Choosing moments to bound the energy of [8]dendralene in the Hubbard model

The molecule is C₁₆H₁₈, with the SMILES C=CC(=C)C(=C)C(=C)C(=C)C(=C)C(=C)C=C. Its 16 carbons, numbered in that order, have one π orbital each, and the 15 bonds are 1–2–3–4, 5–6, 7–8, 9–10, 11–12, 13–14, 15–16, 3–5, 5–7, 7–9, 9–11, 11–13 and 13–15. The Hamiltonian is H = −t Σ hᵢⱼ + U Σ nᵢ↑nᵢ↓, where hᵢⱼ = Σσ (c†ᵢσ cⱼσ + h.c.) hops along a bond. Here t = 1 and U = 3, so energies are in units of t.

E₀ is the lowest energy of this finite lattice model with 16 π electrons. Which of eight families of constraints raise a lower bound on it most?

Bounds are rounded outwards (lower ones down, upper ones up), and in the table of candidates, shares between 1.5% and 2% are rounded down. Unless stated otherwise, gaps and percentages come from the printed numbers.

The Hückel levels are ±2.312, ±2.026, ±1.618, ±1.189, ±0.841, ±0.618, ±0.494 and ±0.433, so 16 free electrons close a shell below a gap of 0.866, at a total of −19.06. With the interaction, the best determinant found, which breaks spin symmetry with |n↑ − n↓| up to 0.81, gives E₀ ≤ −8.6592, and a matrix-product state of bond dimension 200 gives E₀ ≤ −10.3539. Their difference, 1.6947, serves as the correlation energy.

A ground state makes the matrix ⟨A†B⟩ positive semidefinite for A, B in any list of operators, and has ⟨A†(Σnᵢ − 16)⟩ = 0, so the least ⟨H⟩ under these conditions is a lower bound. The first list has 1, cᵢσ, nᵢ, nᵢ↑nᵢ↓, cᵢ↑cᵢ↓, the spins Sᵢ and their adjoints. Averaging over spin rotations, particle–hole conjugation and the twofold symmetry of H leaves 300 unknown moments, and the bound is −19.0597, which up to rounding is no better than dropping the interaction. No state has the optimal moments found. They make atom 3 empty, single and double with probabilities p₀ = 0.000, p₁ = 1.000 and p₂ = 0.000, for which Cauchy–Schwarz limits √(⟨h₂₃⟩² + ⟨h₃₄⟩² + ⟨h₃₅⟩²) to √(8p₁)(√p₀ + √p₂) = 0.00, yet they have √(0.825² + 1.651² + 0.755²) = 1.99.

At atom 3 the equations of motion are
  [c₃↑, H] = −c₂↑ − c₄↑ − c₅↑ + 3n₃↓c₃↑,
  [n₃↓c₃↑, H] = 3n₃↓c₃↑ − (n₃↓c₂↑ − S⁻₃c₂↓ + c†₂↓c₃↑c₃↓) − (n₃↓c₄↑ − S⁻₃c₄↓ + c†₄↓c₃↑c₃↓) − (n₃↓c₅↑ − S⁻₃c₅↓ + c†₅↓c₃↑c₃↓).
They suggest some of these eight candidates, each taken together with adjoints, spin-rotated images and i ↔ j:
- Hubbard operators: nᵢ↓cᵢ↑ on the 16 atoms
- bond hops: c†ᵢσ cⱼσ′ on the 15 bonds
- spin-dressed electrons: Sᶻᵢcⱼ↑ + S⁻ᵢcⱼ↓ on the 15 bonds
- charge-dressed electrons: nᵢcⱼ↑ on the 15 bonds
- exchange operators: Sᵢ·Sⱼ on the 15 bonds
- spin-dressed Hubbard operators: Sᶻᵢ(nⱼ↓ − ½)cⱼ↑ + S⁻ᵢ(nⱼ↑ − ½)cⱼ↓ on the 15 bonds
- distant spin dressings: Sᶻᵢcₖ↑ + S⁻ᵢcₖ↓ on the 20 pairs i, k two bonds apart
- three-site density matrices: ρ ⪰ 0 on the 20 connected triples

Each round tries every candidate left. The table gives the share of the remaining gap that it closes, and the best is kept. A row ends when its family is kept. We stop after six rounds. Figures for sets whose bounds aren't printed use unrounded values.

candidate | round 1 | round 2 | round 3 | round 4 | round 5 | round 6
Hubbard operators | 89%
bond hops | 88% | 5% | 25% | 1.7% | 3% | 3%
spin-dressed electrons | 0% | 61%
charge-dressed electrons | 67% | 20% | 15% | 7% | 7% | 16%
exchange operators | 0% | 0% | 0% | 0% | 0% | 0%
spin-dressed Hubbard operators | 0% | 29% | 41% | 32%
distant spin dressings | 0% | 36% | 57%
three-site density matrices | 76% | 14% | 44% | 7% | 9%

round | added | moments | largest block | seconds for the kept set | E₀ ≥ | gap/correlation energy
1 | Hubbard operators | 392 | 16 | 0.2 | −11.2842 | 55%
2 | spin-dressed electrons | 704 | 31 | 0.5 | −10.7148 | 21%
3 | distant spin dressings | 1435 | 51 | 2.9 | −10.5075 | 9.1%
4 | spin-dressed Hubbard operators | 2139 | 66 | 5.6 | −10.4587 | 6.2%
5 | three-site density matrices | 2349 | 66 | 11 | −10.4493 | 5.6%
6 | charge-dressed electrons | 3163 | 81 | 26 | −10.4339 | 4.7%

The spin-dressed electrons work together with the Hubbard operators: they raise the bound by under 0.001 in round 1, but by 0.5694 in round 2. Once the Hubbard operators are in, the gain from bond hops falls from 7.618 to 0.049. Leaving one family out of the final set multiplies its gap by 3.2 (Hubbard operators), 2.1 (spin-dressed electrons), 1.48 (distant spin dressings), 1.59 (spin-dressed Hubbard operators), 1.21 (three-site density matrices) and 1.19 (charge-dressed electrons).

Here are some uncertified moments of the optima found, beside the symmetry-averaged trial state's. Spin correlations are left out where the energy needn't fix them yet.

moment | round 1 | round 2 | round 6 | trial state
⟨n₁↑n₁↓⟩ | 0.084 | 0.094 | 0.101 | 0.102
⟨n₂↑n₂↓⟩ | 0.118 | 0.124 | 0.127 | 0.126
⟨n₃↑n₃↓⟩ | 0.133 | 0.141 | 0.147 | 0.146
⟨n₄↑n₄↓⟩ | 0.070 | 0.087 | 0.097 | 0.100
⟨n₅↑n₅↓⟩ | 0.131 | 0.140 | 0.147 | 0.146
⟨n₆↑n₆↓⟩ | 0.073 | 0.087 | 0.096 | 0.101
⟨n₇↑n₇↓⟩ | 0.131 | 0.140 | 0.147 | 0.146
⟨h₁₂⟩ | 1.408 | 1.442 | 1.478 | 1.488
⟨h₂₃⟩ | 0.881 | 0.799 | 0.743 | 0.722
⟨h₃₄⟩ | 1.245 | 1.303 | 1.350 | 1.378
⟨h₃₅⟩ | 0.799 | 0.756 | 0.726 | 0.686
⟨h₅₆⟩ | 1.269 | 1.311 | 1.349 | 1.388
⟨h₅₇⟩ | 0.810 | 0.758 | 0.735 | 0.690
⟨h₇₈⟩ | 1.265 | 1.310 | 1.345 | 1.387
⟨S₁·S₂⟩ | – | −0.505 | −0.507 | −0.512
⟨S₂·S₃⟩ | – | −0.205 | −0.127 | −0.119
⟨S₃·S₄⟩ | – | −0.430 | −0.426 | −0.439
⟨S₃·S₅⟩ | – | −0.193 | −0.114 | −0.101
⟨S₅·S₆⟩ | – | −0.435 | −0.427 | −0.443
⟨S₅·S₇⟩ | – | −0.195 | −0.115 | −0.102

With the multipliers checked in interval arithmetic, the families kept give −10.4339 ≤ E₀ ≤ −10.3539. For other values of U, here is the bracket with the first list and Hubbard operators, and the share of it that one more family closes.

U | 1 | 2 | 4 | 8 | 16
E₀ ≤ | −15.447 | −12.576 | −8.658 | −4.973 | −2.592
E₀ ≥ | −15.632 | −13.145 | −9.842 | −6.345 | −3.561
bond hops | 0% | 2% | 8% | 8% | 5%
spin-dressed electrons | 66% | 63% | 60% | 60% | 63%
charge-dressed electrons | 29% | 22% | 19% | 21% | 18%
exchange operators | 0% | 0% | 0% | 0% | 0%
spin-dressed Hubbard operators | 31% | 29% | 31% | 52% | 65%
distant spin dressings | 41% | 39% | 33% | 23% | 12%
three-site density matrices | 9% | 12% | 16% | 22% | 26%